11 particles with the Coulomb repulsion 1/r in a periodic 2D cell

11 identical classical particles lie in a periodic cell of area 11, which is a 1 : 3 rectangle. They and their images interact by v(r) = 1/r, in a uniform neutralizing background. Enclose e₀, the least value of the energy per particle e.

Bounds, including those on the frustration, are rounded outwards (lower ones down, upper ones up). Gaps come from the printed bounds.

The edges are 1.915, 5.745, and the wave exp(2πik·x) with indices (n₁ n₂) has k² = q/33, where q = 9n₁² + n₂². Take Ewald's split v = s + w with s = erfc(√π r)/r, and let a hat denote the Fourier transform. Then e = b + ½ Σ s(r) + ½ Σ m ŵ(k). The first sum is over a particle's partners and images, averaged over particles, and the second over k ≠ 0, with m = |Σ exp(2πik·x)|²/121. The constant is b = [−ŝ(0) − w(0)]/2 = −2. Both sums are nonnegative, and a particle's own images give 8.29×10⁻⁷, so e₀ ≥ −2.0000.

A Bravais lattice fits if its reciprocal basis has integer indices with determinant ±11. The best found are:
basis | q | first three r (partners) | ½ Σ s | ½ Σ m ŵ | e, at most
(1 5) (2 −1) | 34, 37 | 1.015 (2), 1.059 (2), 1.168 (2) | 0.02124 | 0.02124 | −1.95752
(1 4) (2 −3) | 25, 45 | 0.87 (2), 1.168 (2), 1.326 (2) | 0.03713 | 0.03713 | −1.9257
(1 3) (2 −5) | 18, 61 | 0.739 (2), 1.36 (2), 1.477 (2) | 0.088 | 0.088 | −1.824
(1 2) (2 −7) | 13, 85 | 0.628 (2), 1.255 (2), 1.605 (2) | 0.186 | 0.186 | −1.628
None of 304 numerical descents beats the first.

Following Delsarte and Yudin, move a function g(x) = Σ g_k cos(2πk·x)/11 from the first sum to the second. Both stay nonnegative if g lies below s summed over images and g_k ≥ −ŵ(k), and the bound rises by [g₀ − g(0)]/2. Linear programs find g, and Taylor bounds on boxes prove the inequality. Gaps are relative to the 0.0425 between b and the upper bound. Unused waves have g_k = 0, so their ½ Σ m ŵ is dropped, which is listed for the best trial on the same scale. The relaxed (dual) optimum can give an unused wave an impossible m ≤ −0.002, and the first with k² < 5.5 is named.
q up to | waves | lower bound | gap | dropped | violated | seconds
10 | 12 | −1.9904 | 77% | 50% | m(1 2) = −0.29 | 0.1
18 | 22 | −1.9816 | 57% | 50% | m(0 5) = −0.094 | 0.08
36 | 36 | −1.9708 | 31% | 25% | m(2 2) = −0.028 | 0.1
73 | 76 | −1.95919 | 3.9% | under 0.1% | m(0 9) = −0.36 | 0.2
109 | 118 | −1.95849 | 2.3% | under 0.1% | m(2 9) = −0.16 | 0.5
162 | 176 | −1.95841 | 2.1% | under 0.1% | m(0 13) = −0.062 | 0.8
So −1.95841 ≤ e₀ ≤ −1.95752.

Some waves of the best certificate, with m averaged over those related by symmetry (uncertified; 0 means zero within the solvers' tolerance):
indices | number | q | k | ŵ | ŵ + g_k | m, relaxed | m, trial
(0 1) | 2 | 1 | 0.174 | 3.81 | 3.87 | 0 | 0
(0 2) | 2 | 4 | 0.348 | 1.10 | 1.13 | 0 | 0
(0 3) | 2 | 9 | 0.522 | 0.365 | 0.365 | 0 | 0
(1 0) | 2 | 9 | 0.522 | 0.365 | 0.364 | 0 | 0
(1 1) | 4 | 10 | 0.550 | 0.305 | 0.300 | 0 | 0
(1 2) | 4 | 13 | 0.628 | 0.184 | 0.172 | 0 | 0
(0 4) | 2 | 16 | 0.696 | 0.116 | 0.0994 | 0 | 0
(1 3) | 4 | 18 | 0.739 | 0.0868 | 0.0681 | 0 | 0
(0 5) | 2 | 25 | 0.870 | 0.0335 | 0.0164 | 0 | 0
(1 4) | 4 | 25 | 0.870 | 0.0335 | 0.0157 | 0 | 0
(1 5) | 4 | 34 | 1.015 | 0.0108 | 0 | 0.42 | 0.50
(0 6) | 2 | 36 | 1.044 | 0.00847 | 0 | 0.055 | 0
(2 0) | 2 | 36 | 1.044 | 0.00847 | 0 | 0.53 | 0
(2 1) | 4 | 37 | 1.059 | 0.00751 | 0 | 0.20 | 0.50
(2 2) | 4 | 40 | 1.101 | 0.00525 | 0 | 0.070 | 0
(1 6) | 4 | 45 | 1.168 | 0.00293 | 0 | 0.56 | 0.50
(2 3) | 4 | 45 | 1.168 | 0.00293 | 0.00026 | 0 | 0
(0 7) | 2 | 49 | 1.219 | 0.00185 | 0.0012 | 0 | 0
(2 4) | 4 | 52 | 1.255 | 0.00132 | 0.0011 | 0 | 0
(3 4) | 4 | 97 | 1.714 | 1.01×10⁻⁵ | 5.9×10⁻⁵ | 0 | 0.50
Over all waves, and from unrounded values, the trial's ½ Σ (ŵ + g_k) m is 7% of the gap, with 7% from (3 4), and its pairs' s − g is the rest.

The infinite triangular crystal has e = −1.96052. This cell provably frustrates it, by between 0.0021 and 0.0030 per particle.